An electron around a charged core in a spherical shell: local-energy bounds

In effective atomic units, H = −½∇² − 2/r acts in the 3D continuum region 0.5 < r < 1.5, with ψ = 0 on both walls. Bound E, the lowest level with ℓ = 2, from both sides. Levels are counted within that sector.

Bounds, including intermediate ones, are rounded outwards (lower ones down, upper ones up). Gaps and shortfalls come from the printed numbers.

Since −2/r ≥ −4, and the lowest level without it is at least 8.166, E ≥ 4.166. Removing the walls at r = 0.5 and 1.5 lowers every level, to the Coulomb level n = 2 + 1 = 3, so E ≥ −2²/(2·3²) ≥ −0.2223. A share 0.16 of the kinetic energy holds −2/r above its level n = 3, −(2/9)/0.16. The other 0.84 sees the empty cavity, whose lowest level exceeds 8.166, so E ≥ 0.84·8.166 − (2/9)/0.16 ≥ 5.470.

Put r = 0.5 + x and write the radial function as f(x)/r. On 0 < x < 1,
  Hf = [−(1 + 4x + 4x²)f″ + (16 − 16x)f]/(2 + 8x + 8x²).
The boundary conditions are f(0) = 0 and f(1) = 0. If f > 0 inside, E lies between the extremes of the local energy e = Hf/f (Barta). For e to stay finite, f needs f″(0) = 0 and f″(1) = 0.

Degree 4 allows:
  f = x(1 − x)(1 + x − x²) = x − 2x³ + x⁴,
  f′ = 1 − 6x² + 4x³,
  f″ = −12x + 12x²,
  (2 + 8x + 8x²)·Hf = 28x + 20x² − 32x³ − 16x⁵,
  e = (14 + 24x + 8x² + 8x³)/(1 + 5x + 7x² − 4x⁴).
Expand both polynomials in x^j(1 − x)^(4 − j):
j | numerator | denominator | ratio
0 | 14 | 1 | 14.00
1 | 80 | 9 | 8.89
2 | 164 | 28 | 5.86
3 | 152 | 33 | 4.61
4 | 54 | 9 | 6.00
The denominators are positive, so f has no other zero and e is a weighted mean of the ratios. Rows 3 and 0, rounded outwards, prove 4.60 ≤ E ≤ 14.00.

Degree 6 does better:
  f = x(1 − x)(6 + 6x + 9x² − 20x³ + 7x⁴) = 6x + 3x³ − 29x⁴ + 27x⁵ − 7x⁶,
  f′ = 6 + 9x² − 116x³ + 135x⁴ − 42x⁵,
  f″ = 18x − 348x² + 540x³ − 210x⁴,
  (2 + 8x + 8x²)·Hf = 78x + 180x² + 828x³ − 1070x⁴ − 424x⁵ + 296x⁶ + 112x⁷,
  e = (39 + 129x + 543x² + 8x³ − 204x⁴ − 56x⁵)/(6 + 30x + 57x² + 40x³ − 37x⁴ − 52x⁵ + 28x⁶).
Expand both polynomials in x^j(1 − x)^(6 − j):
j | numerator | denominator | ratio
0 | 39 | 6 | 6.50
1 | 363 | 66 | 5.50
2 | 1773 | 297 | 5.97
3 | 4250 | 688 | 6.18
4 | 4953 | 815 | 6.08
5 | 2611 | 408 | 6.40
6 | 459 | 72 | 6.38
Rows 1 and 0 prove 5.50 ≤ E ≤ 6.50. Subdivision sharpens that to 5.92 ≤ E ≤ 6.50, with e least near x = 0.16.

The next level in the sector is Δ ≈ 15.2 higher. Polynomials fitted to flatten e about a numerical solution's energy, checked exactly, give:
degree | lower | upper | gap/Δ | seconds
6 | 5.93 | 6.42 | 0.032 | 0.008
8 | 6.09 | 6.21 | 0.0079 | 0.02
10 | 6.143 | 6.157 | 9.2e-4 | 0.01
12 | 6.1491 | 6.1507 | 1.1e-4 | 0.02
15 | 6.149815 | 6.149867 | 3.4e-6 | 0.03
18 | 6.1498398 | 6.1498415 | 1.1e-7 | 0.04

At E ≈ 6.150 the eigenfunction's series begins x + 0.617x³ − 6.67x⁴ + 12.9x⁵, and f/6 begins x + 0.5x³ − 4.83x⁴ + 4.5x⁵. The printed f of degree 6 has ⟨r⟩ ≈ 1.023, against 1.020 for the eigenfunction (both uncertified). Its bounds are 0.038 Δ apart, while its mean energy is only 4.8e-5 Δ above E (from unrounded values). The comparison bounds fall short of the best upper bound by 0.13 Δ (potential's minimum), 0.42 Δ (free atom) and 0.045 Δ (shared kinetic energy).

The sector's lowest level of H + gr² is concave in g, with slope ⟨r²⟩. Local-energy bounds put it above 6.25709 at g = 0.1, above 6.04241 at g = −0.1 and below 6.14985 at g = 0. The two chords give 1.0724 ≤ ⟨r²⟩ ≤ 1.0744.